Lattice gas on the Shastry–Sutherland lattice, with a hard core, V₇ and V₈

The infinite Shastry–Sutherland lattice has sites (1,−2), (−2,−1), (2,1), (−1,2), repeated with periods (6,0) and (0,6), with metric R² = x² + y². Each site has an occupation n = 0 or 1, and H = Σ V nᵢnⱼ, counting each pair once, with couplings labelled by symmetry class. No two particles may form a pair of class 1, 2, 3, 4 or 5.

class | R² | example | pairs per site
1 | 8 | (4,−1) to (2,1) | 1/2
2 | 10 | (2,1) to (−1,2) | 2
3 | 20 | (−2,−1) to (2,1) | 1
4 | 32 | (1,−2) to (5,2) | 1/2
5 | 34 | (1,−2) to (−4,1) | 2
7 | 58 | (−5,−2) to (2,1) | 2
8 | 68 | (4,−1) to (−4,1) | 1

Bound the least energy per site E₀ at each density θ from 0 to close packing, for (V₇, V₈) = (−5, −2), (−12, 11), (5, −4) and (−1, 1).

With spatial averages θ = ⟨n⟩ and P = ⟨nᵢnⱼ⟩, the energy per site is E = 2V₇P₇ + V₈P₈. An inequality that holds in every state of a small cluster can be averaged over all the cluster's symmetry images. That makes it a linear constraint on these moments in any configuration, periodic or not. Below, a, b, c, … are the values on a cluster's sites, in order, and brackets give the classes of their pairs. Coexisting domains of two structures attain the chord between their points (θ, E). Kanamori's method proves a chord to be E₀ by writing E minus the chord as a sum of nonnegative terms.

For (−5, −2), E = −10P₇ − 2P₈. A search of periodic cells suggests these structures, with moments (θ, P₇, P₈):
I: the empty lattice; (0, 0, 0); E = 0
II: particles only where y ≡ 1, 8 mod 15 (20-site cell); (1/5, 1/10, 1/10); E = −6/5
III: particles only where x + y ≡ 2 mod 3 (4-site cell); (1/4, 0, 0); E = 0

On the triangle a (1,−2), b (5,2), c (−2,5) [ab excluded; ac, bc in class 7], the integer N = a+b−c has ⟨N⟩ = θ and ⟨N²⟩ = 3θ − 4P₇, so N(N−1) ≥ 0 gives L₁ = θ − 2P₇ ≥ 0.
On the 9-site cluster a (4,−7), b (2,−5), c (1,−2), d (10,−1), e (2,1), f (8,1), g (−1,2), k (5,2), l (1,4), add these lines, whose means follow the arrows:
  b + e + f → 3θ
  −(bg + bk + cf + fl) → −4P₇
  −(ae + de) → −2P₈
  cl + gk − (be + ef) → 0, in a further class 6, with R² = 36
  ad − bf → 0, in a further class 9, with R² = 72
Over 48 allowed states the least sum is 0, so L₂ = 3θ − 4P₇ − 2P₈ ≥ 0.
Chord I–II is exact, as E + 6θ = 3L₁ + L₂ ≥ 0.
On a (1,−2), b (4,−1), c (5,2), d (−2,5) [ab, ac, bc excluded; ad, cd in 7; bd in a further class 9′, with R² = 72], N = a+b+c−d has ⟨N⟩ = 2θ and ⟨N²⟩ = 4θ − 4P₇ − 2P₉′, so N(N−1) ≥ 0 gives θ − 2P₇ − P₉′ ≥ 0. On a (4,−1), b (2,1), c (−1,2), d (1,4), e (−2,5) [ab, ac, ad, bc, bd, be, cd, ce, de excluded; ae in 9′], N = a+b+c+d+e has ⟨N⟩ = 5θ and ⟨N²⟩ = 5θ + 2P₉′, so (N−1)(N−2) ≥ 0 gives 1 − 5θ + P₉′ ≥ 0. Adding these two cancels P₉′ and leaves L₃ = 1 − 4θ − 2P₇ ≥ 0.
On a (1,−2), b (−2,−1), c (4,−1), d (−4,1), e (2,1), f (−1,2), g (1,4), add:
  c − (a + b + e + f + g) → −4θ
  −2cd → −2P₈
  ag − bc → 0, in class 6
Over 12 allowed states the least sum is −1, so L₄ = 1 − 4θ − 2P₈ ≥ 0.
Chord II–III is exact, as E − (24θ − 6) = 5L₃ + L₄ ≥ 0.
Also 1/4 − θ = (1/4)L₃ + (1/2)P₇, so III is close-packed.

So at chemical potential μ the ground state has θ = 1/5 for −6 < μ < 24. A linear program at fixed θ also bounds E₀, starting from the range that the one-site moment leaves each term alone (Fréchet's inequalities). The table gives its bound at the θ of II and III as larger clusters are admitted, and the worst gap there, relative to |E| = 6/5 of II.

θ | 1/5 | 1/4 | gap
each term alone (Fréchet) | −12/5 | −3 | 250%
plus L on ≤ 3 sites | −7/5 | −7/4 | 146%
plus L on ≤ 5 sites | −7/5 | −1/2 | 42%
plus L on ≤ 7 sites | −6/5 | 0 | 0
plus L on ≤ 9 sites | −6/5 | 0 | 0

For (−12, 11), E = −24P₇ + 11P₈. The candidates are:
I: θ = 0, E = 0
IV: particles only where y ≡ 4, 11 mod 18 (12-site cell); (1/6, 1/12, 0); E = −2
II: θ = 1/5, E = −13/10
III: θ = 1/4, E = 0

Chord I–IV is exact, as E + 12θ = 12L₁ + 11P₈ ≥ 0.
On a (−1,−4), b (1,−2), c (−2,−1), d (4,−1), e (−4,1), f (2,1), g (−1,2), k (5,2), l (1,4), add:
  3c − (a + b + d + e + f + g + l) → −4θ
  −4ck → −4P₇
  al + de → 2P₈
  ag + bl + ef − 3cd → 0, in class 6
Over 21 allowed states the least sum is −1, so L₅ = 1 − 4θ − 4P₇ + 2P₈ ≥ 0.
Chord IV–II is exact, as E − (21θ − 11/2) = L₁ + (11/2)L₅ ≥ 0.
Chord II–III is exact, as E − (26θ − 13/2) = L₃ + (11/2)L₅ ≥ 0.
So θ = 1/6 for −12 < μ < 21 and θ = 1/5 for 21 < μ < 26. At θ = 1/6 the linear program's bound, with Fréchet's inequalities always kept, drops from −2 to −49/24 without L₁. No other single L matters there.

For (5, −4), E = 10P₇ − 4P₈. The candidates are:
I: θ = 0, E = 0
V: particles only where x − y ≡ 1, 11 mod 24 (16-site cell); (1/8, 0, 1/8); E = −1/2
III: θ = 1/4, E = 0

On (4,−1), (−4,1) [in class 8], L₆ = ⟨b(1−a)⟩ = θ − P₈ ≥ 0.
Chord I–V is exact, as E + 4θ = 4L₆ + 10P₇ ≥ 0.
On a (1,−2), b (−2,−1), c (4,−1), d (−4,1), e (2,1), f (−1,2), g (5,2), k (1,4), l (−2,5), add:
  3d − (a + b + e + f + g + k + l) → −4θ
  al + bg + gl → 3P₇
  −4cd → −4P₈
  ak + bl + fg − 3de → 0, in class 6
Over 23 allowed states the least sum is −1, so L₇ = 1 − 4θ + 3P₇ − 4P₈ ≥ 0.
Chord V–III is exact, as E − (4θ − 1) = L₇ + 7P₇ ≥ 0.
So θ = 1/8 for −4 < μ < 4.

For (−1, 1), E = −2P₇ + P₈. The candidates are:
I: θ = 0, E = 0
IV: θ = 1/6, E = −1/6
III: θ = 1/4, E = 0

Chord I–IV is exact, as E + θ = L₁ + P₈ ≥ 0.
Chord IV–III is exact, as E − (2θ − 1/2) = (1/2)L₅ ≥ 0.
So θ = 1/6 for −1 < μ < 2.

The searches whose results were kept took 0.4 s, with candidate clusters and inequalities already listed.